Cutting 1,5-naphthyridine into fragments: lower bounds in the Hubbard model

The molecule is C₈H₆N₂, with the SMILES c1cnc2cccnc2c1. Its 10 heavy atoms, numbered in that order, have one π orbital each, and the 11 bonds are 1–2–…–10, 1–10 and 4–9. The Hamiltonian is H = −t Σ hᵢⱼ + Σ εᵢnᵢ + U Σ nᵢ↑nᵢ↓, where hᵢⱼ = Σσ (c†ᵢσ cⱼσ + h.c.) hops along a bond. Here t = 1 and U = 6, so energies are in units of t. The site energy εᵢ is −0.5 on nitrogens 3 and 8, and 0 elsewhere.

We bound E₀, the lowest energy of this finite lattice model with 10 π electrons, using interacting pieces of at most six atoms.

Bounds are rounded outwards (lower ones down, upper ones up). Gaps and percentages come from the printed numbers.

From above, the best determinant found, which breaks spin symmetry with |n↑ − n↓| up to 0.89, gives −4.552 and a Lanczos vector of spin 0 over 63,504 determinants gives E₀ ≤ −5.627, with a hopping energy of −8.61. For a lower bound, put xᵢ = nᵢ − 1 and qᵢ = xᵢ²/2. Since Σxᵢ = 0, the on-site terms equal 6Σqᵢ − 0.5x₃ − 0.5x₈ − 1, and any multiple μΣxᵢ can be subtracted. If H is cut into pieces, E₀ is at least the sum of their lowest eigenvalues, each taken over all electron numbers N and spins S (Anderson's bound).

Start with the hexagons. Each term is shared equally among those of the two pieces that contain it. Here μ = −0.6, which leaves a constant of −1. Like pieces share a row.

piece | how many | N, S | energy ≥
−(h₁₂ + h₁,₁₀ + h₂₃ + h₃₄ + h₉,₁₀) − 0.5h₄₉ + 6(q₁ + q₂ + q₃ + q₁₀) + 3(q₄ + q₉) + 0.6(x₁ + x₂ + x₁₀) + 0.1x₃ + 0.3(x₄ + x₉) | 2 | 6, 0 | −2.733

So E₀ ≥ −1 − 2×2.733 = −6.466.

The next table tunes the shares, then adds a free-electron piece that spans the whole graph (its minimum is −Σ|one-electron levels|), and then lets overlapping pieces trade terms Sᵢ·Sⱼ, xᵢxⱼ and longer hops that cancel in the sum. Each entry has its own tuned μ.

pieces | how many | atoms in each | equal | tuned | free piece | trades | gap/hopping energy | seconds
bonds | 11 | 2 | −12.69 | −12.63 | −11.07 | −11.07 | 63% | 0.9
stars (an atom and its neighbours) | 10 | 3–4 | −7.90 | −6.77 | −6.77 | −6.75 | 13% | 1.5
connected triples | 14 | 3 | −8.37 | −7.38 | −7.38 | −7.37 | 20% | 1.7
hexagons | 2 | 6 | −6.47 | −6.47 | −6.47 | −6.47 | 9.8% | 2.0
connected sets of four | 20 | 4 | −8.25 | −6.46 | −6.46 | −6.31 | 7.9% | 13
bonds with all their neighbours | 11 | 4–6 | −7.64 | −6.33 | −6.33 | −6.19 | 6.5% | 15

For the bonds with all their neighbours, the three steps remove 65%, 0% and 7% of the equal shares' gap. The connected sets of four end above the hexagons, although the latter have up to six atoms.

Here is a whole certificate on the bonds with all their neighbours, with the shares from the column “tuned” rounded. Here μ = 0.03, which leaves a constant of −1. Copies are images under the symmetry (1↔6, 2↔7, 3↔8, 4↔9, 5↔10). A piece's slack is its mean in the symmetry-averaged trial state less its bound.

piece | copies | N, S | energy ≥ | slack
−0.29h₁₂ − 0.5h₂₃ − 0.17h₃₄ + 0.42q₁ + 2.88q₂ + 2.44q₃ − 0.1q₄ + 0.01x₁ + 0.04x₂ − 0.14x₃ | 2 | 5, 1/2 | −0.488 | 0.059
−0.42h₁₂ − 0.23(h₁,₁₀ + h₂₃) + 2.37q₁ + 2.36q₂ + 0.21(q₃ + q₁₀) − 0.09x₁ − 0.07x₂ − 0.14x₃ − 0.12x₁₀ | 2 | 4, 0 | −0.445 | 0.047
−0.29h₁₂ − 0.51h₁,₁₀ − 0.18h₉,₁₀ + 2.91q₁ + 0.42q₂ − 0.1q₉ + 2.46q₁₀ + 0.05(x₁ + x₁₀) + 0.01x₂ | 2 | 4, 0 | −0.498 | 0.058
−0.26(h₁,₁₀ + h₈₉) − 0.22h₄₉ − 0.5h₉,₁₀ + 0.3q₁ + 0.36q₈ + 2.77q₉ + 2.89q₁₀ − 0.02x₄ − 0.04x₈ + 0.04x₁₀ | 2 | 6, 0 | −0.573 | 0.090
−0.27h₂₃ − 0.51h₃₄ − 0.26h₄₅ − 0.21h₄₉ + 0.34q₂ + 2.93q₃ + 2.74q₄ + 0.38q₅ − 0.04q₉ − 0.01x₂ − 0.19x₃ + 0.01x₅ | 2 | 5, 1/2 | −0.581 | 0.088
−0.06(h₃₄ + h₄₅ + h₈₉ + h₉,₁₀) − 0.14h₄₉ + 0.06(q₃ + q₅ + q₈ + q₁₀) + 0.73(q₄ + q₉) − 0.02(x₃ + x₈) − 0.01(x₄ + x₅ + x₉ + x₁₀) | 1 | 6, 0 | −0.169 | 0.029

So E₀ ≥ −1 − 2×0.488 − 2×0.445 − 2×0.498 − 2×0.573 − 2×0.581 − 0.169 = −6.339. The slacks of all copies add up to 0.713, which is this certificate's gap up to rounding, and 25% of that lies in the piece on {1, 4, 8, 9, 10} and its image. The best entry in the table of all the cuts gives −6.19 ≤ E₀ ≤ −5.627.